Solvable potentials from below for a Morse-like well

(a) A particle on the line has H = −d²/dx² + V with V = 4e^(−3x) + (1/2)e^(−2x) − 16e^(−x) (ħ²/2m = 1). E₀ < E₁ < … are its levels. Bound the first levels from below, each by its own solvable potential, and enclose the spacing E₁ − E₀.
(b) As in (a), with V = 4e^(−3x) + 9e^(−2x) − 16e^(−x).

Bounds are rounded outwards (lower ones down, upper ones up). Percentages and bounds on E₁ − E₀ come from the rounded numbers as printed.

(a) Put y = e^(−x) > 0, so that y′ = −y and V = 4y³ + y²/2 − 16y.

By the min–max principle, V ≥ V₀ + C everywhere puts each level at least C above the matching level of V₀. The best V₀ can differ for each n.

Level n = 0. The Morse potential V₀ = 9y² − 41y/2 has levels eₙ = −(35/12 − n)² for n < 35/12, and a continuum from 0. Since
  V − V₀ + 1/16 = 4y³ − 17y²/2 + 9y/2 + 1/16 = 4y(y − 13/12)² + (1/6)(y − 7/12)² + 5/864 ≥ 0
min–max gives E₀ ≥ −1225/144 − 1/16 = −617/72.

Level n = 1. With the same comparison to V₀ = 9y² − 41y/2, min–max gives E₁ ≥ −529/144 − 1/16 = −269/72.

Level n = 2. With the same comparison to V₀ = 9y² − 41y/2, min–max gives E₂ ≥ −121/144 − 1/16 = −65/72.

Upper bounds. The eigenvalues of H on any two-dimensional subspace, its Ritz values, lie above E₀ and E₁ in turn. Take φ = y² e^(−7y/2) and the orthogonal χ = (y − 4/7)φ. Matrix elements are taken as (g, Hh) = ∫(g′h′ + Vgh). Averaging over the normalized φ², ⟨yⁿ⁺¹⟩/⟨yⁿ⟩ = (n + 4)/7, so ⟨y⟩ = 4/7, ⟨y²⟩ = 20/49, ⟨y³⟩ = 120/343, ⟨y⁴⟩ = 120/343 and ⟨y⁵⟩ = 960/2401. Then
  (φ, Hφ) = ⟨4y³ + 51y²/4 − 30y + 4⟩ = 480/343 + 255/49 − 120/7 + 4 = −2243/343
  (φ, Hχ) = ⟨4y⁴ + 293y³/28 − 571y²/14 + 162y/7 − 16/7⟩ = 480/343 + 8790/2401 − 5710/343 + 648/49 − 16/7 = −1556/2401
  (χ, Hχ) = ⟨4y⁵ + 229y⁴/28 − 2463y³/49 + 2521y²/49 − 816y/49 + 64/49⟩ = 3840/2401 + 6870/2401 − 295560/16807 + 50420/2401 − 3264/343 + 64/49 = −5634/16807
  ‖χ‖² = ⟨y² − 8y/7 + 16/49⟩ = 20/49 − 32/49 + 16/49 = 4/49
The Ritz values solve (E + 2243/343)(E + 2817/686) = 605284/117649, so E₀ ≤ −7303/1372 − √((1669/1372)² + 605284/117649) < −7.89 and E₁ ≤ −7303/1372 + √((1669/1372)² + 605284/117649) < −2.74.

So −8.57 ≤ E₀ ≤ −7.89 and −3.74 ≤ E₁ ≤ −2.74, which gives 4.15 ≤ E₁ − E₀ ≤ 5.83. Numerically (not certified) the levels are −7.921, −2.773 and −0.346, so the lower bounds −8.57, −3.74 and −0.91 miss by 13%, 19% and 11% of the first spacing.

(b) Put y = e^(−x) > 0, so that y′ = −y and V = 4y³ + 9y² − 16y.

Level n = 0. The Morse potential V₀ = 121y²/9 − 154y/9 has levels eₙ = −(11/6 − n)² for n < 11/6, and a continuum from 0. Since
  V − V₀ + 7/96 = 4y³ − 40y²/9 + 10y/9 + 7/96 = (y − 7/12)²(4y + 3/14) + y²/126 ≥ 0
min–max gives E₀ ≥ −121/36 − 7/96 = −989/288.

Level n = 1. The Morse potential V₀ = 361y²/25 − 893y/50 has levels eₙ = −(37/20 − n)² for n < 37/20, and a continuum from 0. Since
  V − V₀ = 4y³ − 136y²/25 + 93y/50 = 4y(y − 17/25)² + 13y/1250 ≥ 0
min–max gives E₁ ≥ −289/400.

Upper bounds. Take φ = y^(3/4) e^(−15y/4) and the orthogonal χ = (y − 1/5)φ. Averaging over the normalized φ², ⟨yⁿ⁺¹⟩/⟨yⁿ⟩ = (2n + 3)/15, so ⟨y⟩ = 1/5, ⟨y²⟩ = 1/15, ⟨y³⟩ = 7/225, ⟨y⁴⟩ = 7/375 and ⟨y⁵⟩ = 77/5625. Then
  (φ, Hφ) = ⟨4y³ + 369y²/16 − 173y/8 + 9/16⟩ = 28/225 + 123/80 − 173/40 + 9/16 = −3781/1800
  (φ, Hχ) = ⟨4y⁴ + 1781y³/80 − 2399y²/80 + 451y/80 − 9/80⟩ = 28/375 + 12467/18000 − 2399/1200 + 451/400 − 9/80 = −244/1125
  (χ, Hχ) = ⟨4y⁵ + 1717y⁴/80 − 3819y³/100 + 2827y²/200 − 139y/100 + 9/400⟩ = 308/5625 + 12019/30000 − 8911/7500 + 2827/3000 − 139/500 + 9/400 = −1033/22500
  ‖χ‖² = ⟨y² − 2y/5 + 1/25⟩ = 1/15 − 2/25 + 1/25 = 2/75
The Ritz values solve (E + 3781/1800)(E + 1033/600) = 29768/16875, so E₀ ≤ −86/45 − √((341/1800)² + 29768/16875) < −3.25 and E₁ ≤ −86/45 + √((341/1800)² + 29768/16875) < −0.56.

So −3.44 ≤ E₀ ≤ −3.25 and −0.73 ≤ E₁ ≤ −0.56, which gives 2.52 ≤ E₁ − E₀ ≤ 2.88. Numerically (not certified) the levels are −3.261 and −0.576, so the lower bounds −3.44 and −0.73 miss by 6.7% and 5.7% of the first spacing.